The ground-state spin of spins 1/2 on a ring of 13 with second-neighbour bonds

All 13 sites have spin s = 1/2. H = Σ J Sᵢ·Sⱼ over 26 bonds:
J = 1 on the path 1–2–…–13, 1–3, 1–12, 1–13, 2–4, 2–13, 3–5, 4–6, 5–7, 6–8, 7–9, 8–10, 9–11, 10–12, 11–13
Without diagonalizing, which total spin from 1/2 to 13/2 has the least energy E(S)? M is the total Sᶻ.

Bounds are rounded outwards (lower ones down, upper ones up). Differences and the percentage come from the printed bounds.

Lieb–Mattis fails on the loop 1–2–3–1, with its 3 antiferromagnetic bonds. A best collinear state turns 2, 3, 6, 7, 10, 11 down and frustrates 1–12, 1–13, 2–3, 4–5, 6–7, 8–9, 10–11, 12–13, for an energy −6.5 + 2×2 = −2.5 and |M| = 1/2. Others tie with it at |M| = 3/2. A matrix-product state certifies E(1/2) ≤ −6.0931. Any sector with a lower bound above that is out.

Split H − 3.25M into solvable pieces and their symmetry images, whose minima add up to a lower bound. S(A) sums the spins on the sites A, and a ⊗ b → c gives the sizes of two spins and of their sum. M′ is a piece's own M:
  0.5 S₁·S₃ − 0.5M′ is least at 1/2 ⊗ 1/2 → 0: 0.5×(−0.75) − 0.5×0 = −0.375 [13 images]
  0.25 S(1,2,3)² − 0.75M′ is least at spin 1/2: 0.25×0.75 − 0.75×(1/2) = −0.1875 [13 images]
Bonds in several pieces get their full J: 2×0.5 = 1 on 1–2, 1–3 (and bonds equivalent by symmetry). The pieces' fields total 3×0.75 + 2×0.5 = 3.25 on every site. Subtract the squares' s(s+1) terms, 7.3125. The sum is −13×0.375 − 13×0.1875 − 7.3125 = −14.625, so at M = S, E(S) ≥ −14.625 + 3.25S. That reaches −6.0931 at S ≈ 2.63, and excludes S ≥ 7/2.

A moment bound minimizes ⟨H⟩ requiring only ⟨O†O⟩ ≥ 0 for spin polynomials O of a given degree (at degree 3, scalars and vectors on connected sites), and that S² acts as S(S+1) in the moments used. Optimality adds two facts about a sector's lowest state: ⟨[H, Sᵢ·Sⱼ×Sₖ]⟩ = 0, and ⟨[O, [H, O]]⟩ ≥ 0 for O = Σ c Sᵢ·Sⱼ. Certified bounds on E(S) (costs are for S = 1/2), with a dash where one wasn't run:
S | multiplets | degree 1 (6 moments, <0.1 s) ≥ | degree 2 (111, 0.1 s) ≥ | + optimality (111, 0.2 s) ≥ | + degree 3 (513, 1 s) ≥ | trial ≤
1/2 | 429 | −10.5764 | −6.4240 | −6.3810 | −6.2169 | −6.0931
3/2 | 572 | −9.8603 | −5.7618 | −5.6730 | −5.5264 | −5.3049
5/2 | 429 | −8.6668 | −4.4023 | – | – | –
The spins not listed are already excluded.

Degree 1 removes none; degree 2 removes S = 3/2 and 5/2. E(1/2) is enclosed to 0.1238 (2.0% of 6.0931). So the ground state has S = 1/2. The lowest level of another spin lies between −5.5264 + 6.0931 = 0.5667 and −5.3049 + 6.2169 = 0.912 higher. In H − hM, no higher spin crosses before h = 0.5667.

Uncertified, symmetrized ⟨Sᵢ·Sⱼ⟩ at S = 1/2 in the last relaxation (trial state in brackets), for one bond of each symmetry class: −0.15 (−0.16) on 1–2, −0.33 (−0.31) on 1–3.